A correlation in the Ising ferromagnet in a field on the cubic net of linked octahedra

The infinite cubic net of linked octahedra has sites A to F in each cell (x,y,z). The bonds are A–B, A–C, A–D, A–E, A–F(0,0,−1), B–C, B–D, B–E(0,−1,0), B–F, C–D(−1,0,0), C–E, C–F, D–E, D–F, E–F and their translates, where a bare letter means cell 0. Each site has a spin + or −, and δᵢⱼ is 1 for equal spins and 0 otherwise, while uᵢ is 1 for + and 0 for −. The Boltzmann weight has a factor (3/2)^δᵢⱼ for each bond and (3/2)^uᵢ for each site. Up to a shift of the energy's zero, that is H = −ΣJσᵢσⱼ − hΣσᵢ with βJ = 0.203 and βh = 0.203. Bound ⟨δᵢⱼ⟩ on sites E and F, averaged over the lattice's symmetries, in any periodic Gibbs state.

Bounds are rounded outwards (lower ones down, upper ones up), and the gaps between them come from the printed numbers.

Averaging over lattice symmetries keeps a state Gibbs. In a Gibbs state any finite set of free sites has Boltzmann probabilities given its boundary (the Dobrushin–Lanford–Ruelle equations), but the boundary's distribution is unknown. So any quantity's average lies between its least and greatest conditional mean, and terms that average to zero by symmetry may be added to it first. The tables give these conditional means, with one boundary state for each distinct row of means, and in each ⟨X⟩ is the wanted average.

Let site 0 = A be free, with the boundary 1 = B, 2 = C, 3 = D, 4 = E, 5 = F(0,0,−1). Take X = (δ₀₁ + δ₀₂ + δ₀₃ + δ₀₄)/4, Y = u₀, V = (u₁ + u₂ + u₃ + u₄ + u₅)/5 and W = (δ₁₂ + δ₁₃ + δ₂₄ + δ₃₄)/4. By symmetry ⟨Y⟩ = ⟨V⟩ and ⟨X⟩ = ⟨W⟩.
boundary | odds +:− | X | Y | V | W | X + (17/7)(Y − V) | X + (7/13)(Y − V) + (5/9)(X − W)
+++++ | 729:64 | 729/793 | 729/793 | 1 | 1 | 4015/5551 | 0.831
++++− | 81:16 | 81/97 | 81/97 | 4/5 | 1 | 0.920 | 0.762
+++−+ | 81:16 | 259/388 | 81/97 | 4/5 | 1/2 | 0.753 | 0.779
+++−− | 9:4 | 31/52 | 9/13 | 3/5 | 1/2 | 0.820 | 0.699
++−−+ | 9:4 | 1/2 | 9/13 | 3/5 | 1/2 | 0.724 | 0.550
++−−− | 1:1 | 1/2 | 1/2 | 2/5 | 1/2 | 0.743 | 0.554
+−−++ | 9:4 | 1/2 | 9/13 | 3/5 | 0 | 0.724 | 0.827
+−−+− | 1:1 | 1/2 | 1/2 | 2/5 | 0 | 0.743 | 0.832
+−−−− | 4:9 | 31/52 | 4/13 | 1/5 | 1/2 | 0.858 | 0.708
−−−−+ | 4:9 | 9/13 | 4/13 | 1/5 | 1 | 0.954 | 0.579
−−−−− | 16:81 | 81/97 | 16/97 | 0 | 1 | 1.236 | 0.83223
X + (17/7)(Y − V) is least at +++++, so ⟨X⟩ ≥ 4015/5551. X + (7/13)(Y − V) + (5/9)(X − W) is greatest at −−−−−, so ⟨X⟩ ≤ 0.8323.

Let sites 0 = F(0,0,−1) and 1 = A be free, with the boundary 2 = B(0,0,−1), 3 = C(0,0,−1), 4 = D(0,0,−1), 5 = E(0,0,−1), 6 = B, 7 = C, 8 = D, 9 = E. Take X = (δ₀₂ + δ₀₃ + δ₀₄ + δ₀₅ + δ₁₆ + δ₁₇ + δ₁₈ + δ₁₉)/8, Y = (u₀ + u₁)/2, V = (u₂ + u₃ + u₄ + u₅ + u₆ + u₇ + u₈ + u₉)/8 and W = (δ₂₃ + δ₂₄ + δ₃₅ + δ₄₅ + δ₆₇ + δ₆₈ + δ₇₉ + δ₈₉)/8. By symmetry ⟨Y⟩ = ⟨V⟩ and ⟨X⟩ = ⟨W⟩.
boundary | odds ++:+−:−+:−− | X | Y | V | W | X + (111/56)(Y − V) | X + (5/9)(Y − V) + (1/2)(X − W)
++++++++ | 59049:5184:5184:1024 | 0.91187 | 0.91187 | 1 | 1 | 0.737 | 0.81884
+++++++− | 6561:1296:576:256 | 0.7825 | 0.8628 | 7/8 | 3/4 | 0.758 | 0.792
++++++−− | 729:324:64:64 | 0.6958 | 0.7815 | 3/4 | 3/4 | 0.758 | 0.686
+++++−−+ | 729:324:64:64 | 0.6958 | 0.7815 | 3/4 | 1/2 | 0.758 | 0.811
+++++−−− | 729:729:64:144 | 0.69358 | 0.67557 | 5/8 | 3/4 | 0.794 | 0.693
++++−−−− | 2916:6561:256:1296 | 0.786 | 0.573 | 1/2 | 1 | 0.931 | 0.720
+++−+++− | 729:144:144:64 | 0.6538 | 0.8076 | 3/4 | 1/2 | 0.768 | 0.763
+++−++−− | 81:36:16:16 | 0.5713 | 107/149 | 5/8 | 1/2 | 0.756 | 0.659
+++−+−−+ | 81:36:16:16 | 0.5713 | 107/149 | 5/8 | 1/4 | 0.756 | 0.784
+++−+−−− | 81:81:16:36 | 493/856 | 259/428 | 1/2 | 1/2 | 0.784 | 0.672
+++−−−−− | 324:729:64:324 | 0.673 | 1/2 | 3/8 | 3/4 | 0.921 | 0.704
++−−++−− | 9:4:4:4 | 1/2 | 13/21 | 1/2 | 1/2 | 577/784 | 0.566
++−−+−−+ | 9:4:4:4 | 1/2 | 13/21 | 1/2 | 1/4 | 577/784 | 0.691
++−−+−−− | 9:9:4:9 | 129/248 | 1/2 | 3/8 | 1/2 | 0.768 | 0.600
++−−−−−− | 36:81:16:81 | 269/428 | 169/428 | 1/4 | 3/4 | 0.916 | 0.648
+−−++−−+ | 9:4:4:4 | 1/2 | 13/21 | 1/2 | 0 | 577/784 | 0.816
+−−++−−− | 9:9:4:9 | 129/248 | 1/2 | 3/8 | 1/4 | 0.768 | 0.725
+−−+−−−− | 36:81:16:81 | 269/428 | 169/428 | 1/4 | 1/2 | 0.916 | 0.773
+−−−+−−− | 4:4:4:9 | 47/84 | 8/21 | 1/4 | 1/2 | 0.819 | 0.662
+−−−−−−− | 16:36:16:81 | 0.6804 | 42/149 | 1/8 | 3/4 | 0.991 | 0.733
−−−−−−−− | 64:144:144:729 | 0.8076 | 0.1924 | 0 | 1 | 1.189 | 0.818
X + (111/56)(Y − V) is least at ++−−++−−, ++−−+−−+ and +−−++−−+, so ⟨X⟩ ≥ 577/784. X + (5/9)(Y − V) + (1/2)(X − W) is greatest at ++++++++, so ⟨X⟩ ≤ 0.8189.

Using every such identity gives a linear program for the boundary states' probabilities. Each row below adds one set of free sites, which replaces any that it contains. Gaps are relative to |⟨δᵢⱼ⟩ − 1/2|, the distance from random states, which is 0.262 at the last row's midpoint.
region added | unknowns | ⟨δᵢⱼ⟩ ≥ | ⟨δᵢⱼ⟩ ≤ | gap | time
each single site | 12 | 0.734 | 0.832 | 37% | 0.01 s
A, B | 30 | 0.757 | 0.777 | 7.6% | 0.01 s
F(0,0,−1), A | 64 | 0.757 | 0.777 | 7.6% | 0.02 s
A, B, C | 54 | 0.757 | 0.777 | 7.6% | 0.02 s
A, B, E | 90 | 0.7609 | 0.7696 | 3.3% | 0.05 s
A, B, C, D | 64 | 0.7612 | 0.7696 | 3.2% | 0.03 s
A, B, C, D, E | 58 | 0.7614 | 0.7696 | 3.1% | 0.03 s
A, B, C, D, E, F | 44 | 0.7614 | 0.7696 | 3.1% | 0.03 s
A, B, C, D, E, F, A(0,0,1) | 110 | 0.7617 | 0.7632 | 0.57% | 0.2 s
A, B, C, D, E, F, A(0,0,1), B(0,0,1) | 640 | 0.76188 | 0.76224 | 0.14% | 11 s

In row 8, the range is [0.6621, 0.8017] from one region and its own symmetries alone, [0.7614, 0.7711] with identities between single sites and [0.7614, 0.7698] with those between pairs. With the weight (3/2)^(δᵢⱼ) changed to w^(δᵢⱼ), row 8 gives [0.5720, 0.5751] at w = 8/7, [0.6201, 0.6280] at w = 5/4, [0.9363, 0.9438] at w = 2 and [0.9589, 0.9940] at w = 3.